Ground-state conditions on ⟨Z⟩ for the spin-1/2 XXZ model in a field on the triangular lattice, Δ = 0.5, h = 3.5

Spins 1/2 with Pauli matrices X, Y, Z sit on the infinite triangular lattice. Its 2D cell has one site (A), and A(1,0) is A shifted by (1,0) cells. Each cell's three bonds are equivalent, with J = 1: A–A(1,0), A–A(0,1), A–A(1,−1).
H = Σ J (XᵢXⱼ + YᵢYⱼ + Δ ZᵢZⱼ) − h Σ Zᵢ counts each bond once, with Δ = 0.5 and h = 3.5. Bound m, the mean of ⟨Z⟩ over the sites, from both sides, for every periodic state that has the least energy per site, e.

Bounds and ranges are rounded outwards (lower ends down, upper ends up), and a tiny safety margin can shift even round values. Widths and percentages come from the printed numbers.

Let t be the mean of ⟨XX + YY⟩ over the bonds, z that of ⟨ZZ⟩ over the bonds and m that of ⟨Z⟩ over the sites. Then e = 3t + 1.5 z − 3.5 m. Averaged over spin rotations about z, a bond has ⟨XX⟩ = ⟨YY⟩ = t/2. A ground state is stationary, ⟨[H, O]⟩ = 0 for any local O. It is also stable, ⟨P†[H, P]⟩ ≥ 0, as no local operator P can lower its energy (Bratteli–Kishimoto–Robinson). Both conditions are linear in the state, so they survive averaging over symmetries.

Call A site 0 and its neighbours A(1,0), A(−1,0), A(0,1), A(0,−1), A(1,−1), A(−1,1) sites 1 to 6. Then
  [H, X₀]/2i = −3.5 Y₀ + 0.5 Y₀Z₁ + 0.5 Y₀Z₂ + 0.5 Y₀Z₃ + 0.5 Y₀Z₄ + 0.5 Y₀Z₅ + 0.5 Y₀Z₆ − Z₀Y₁ − Z₀Y₂ − Z₀Y₃ − Z₀Y₄ − Z₀Y₅ − Z₀Y₆
  [H, Y₀]/2i = 3.5 X₀ − 0.5 X₀Z₁ − 0.5 X₀Z₂ − 0.5 X₀Z₃ − 0.5 X₀Z₄ − 0.5 X₀Z₅ − 0.5 X₀Z₆ + Z₀X₁ + Z₀X₂ + Z₀X₃ + Z₀X₄ + Z₀X₅ + Z₀X₆
For P = aX₀ + ibY₀, stability reads a²(3.5 m − 3z − 3t) + 2ab(−3.5 + 3m) + b²(3.5 m − 3z − 3t) ≥ 0 for all real a and b. In particular a = ±b gives 13m − 6z − 6t − 7 ≥ 0 and m − 6z − 6t + 7 ≥ 0.

Any state bounds e from above. These repeat a unit along the given cell vectors, perhaps with commuting or disjoint gates on top, so that interval arithmetic can evaluate them on the infinite lattice.
optimized unit | repeated by | e ≤
three unentangled spins | (1,1) (1,−2) | −2.5208
three spins with 9 commuting gates exp(−iθSᶻSᶻ), one a bond, in local axes | (1,1) (1,−2) | −2.6509
one 15-site cluster | (3,−3) (1,4) | −2.6311
one 15-site cluster joined by two 4-site and one 3-site gate | (3,−3) (1,4) | −2.6765

The matrix ⟨P†Q⟩ over any list of operators is positive semidefinite in every state. A ground state averaged over symmetries keeps its energy, so entries can be equated under translations and 12 point operations, and many vanish or coincide by spin symmetries and time reversal. Optimizing over the remaining entries, or moments, is a semidefinite program, whose dual certificate is verified in interval arithmetic. The list is centred on A, with 1 included, and reach is the sum of an operator's sites' distances from the centre, in bonds. This positivity uses X, Y, Z to reach 2 (57); H's own bond strings to reach 3 (90); other Pauli strings on bonds to reach 2 (72); products of spins two steps apart to reach 2 (189). Stability uses X, Y, Z to reach 3 (111); bond strings to reach 1 (54). The equations come from those short products O of two listed operators whose commutator needs no new moment. Each row minimizes and maximizes m, and also e where no trial energy is assumed.
row | constraints | moments | equations | m | width, of the possible 2 | e | seconds for m
1 | positivity, and e at most the unentangled state's | 328 | 0 | 0.133 to 0.777 | 32% | ≥ −2.8387 | 2
2 | positivity, and e at most the best trial state's | 328 | 0 | 0.219 to 0.683 | 23% | ≥ −2.8387 | 3
3 | positivity and stationarity, with no trial state | 328 | 2 | −1.000 to 1.000 | 100% | −2.8386 to 5.0001 | 2
4 | row 3, and stability for P on one site | 328 | 2 | 0.193 to 1.000 | 40% | −2.8386 to −1.9999 | 3
5 | row 3, and stability for sums of one-site operators | 394 | 2 | 0.203 to 0.786 | 29% | −2.8386 to −1.9999 | 3
6 | row 5, with bond strings in those sums | 711 | 30 | 0.215 to 0.754 | 27% | −2.8386 to −2.1416 | 4
7 | row 6 without stationarity | 711 | 0 | 0.214 to 0.754 | 27% | −2.8386 to −2.1415 | 4
8 | row 6, and e at most the best trial state's | 711 | 30 | 0.253 to 0.667 | 21% | ≥ −2.8386 | 3
9 | row 8 with longer lists | 1862 | 76 | 0.287 to 0.643 | 18% | ≥ −2.8116 | 26

Row 9 takes X, Y, Z to reach 4 (183); H's own bond strings to reach 4 (126); other Pauli strings on bonds to reach 4 (252) for positivity and X, Y, Z to reach 4 (183); bond strings to reach 2 (108) for stability. The trial energy alone (row 2) leaves a window of 0.464, stability and stationarity alone (row 6) leave 0.539, and together (row 8) they leave 0.414. With no wavefunction at all, the conditions prove e ≤ −2.1416, which is weaker than even the unentangled state.

The rows' certificates aren't printed. Row 9 gives the best lower bound on e, and a trial state the best upper one. So −2.8116 ≤ e ≤ −2.6765, which is 0.1557 to 0.2908 below the unentangled state's −2.5208. Diagonalizing 16 sites with periods (4,−4) (2,2) gives an uncertified −2.7131.
The result is 0.287 ≤ m ≤ 0.643, from row 9. The unentangled state has 0.583, and the best trial state has 0.507. Row 8 also bounds other symmetry-averaged means:
mean | proved range
t | −0.533 to −0.285
z | −0.189 to 0.358
XX on A–A(1,1) (2 steps apart) | 0.009 to 0.427
XX on A–A(2,0) (2 steps apart) | −0.240 to 0.246
XX on A–A(2,1) (3 steps apart) | −0.284 to 0.084
XX on A–A(3,0) (3 steps apart) | −0.307 to 0.620

At other fields, row 6 needs no trial state to give:
h | m | e | width of e's range, relative to its lower end
0.5 | −0.261 to 0.401 | −2.1603 to −0.7031 | 67%
1.5 | −0.111 to 0.512 | −2.2554 to −0.9413 | 58%
2.5 | 0.032 to 0.630 | −2.4731 to −1.4277 | 42%
4.5 | 0.429 to 0.864 | −3.3709 to −2.9999 | 11%
5.5 | 0.678 to 0.979 | −4.0743 to −3.9999 | 1.8%
7.5 | 0.999 to 1.000 | −6.0001 to −5.9999 | 0.0033%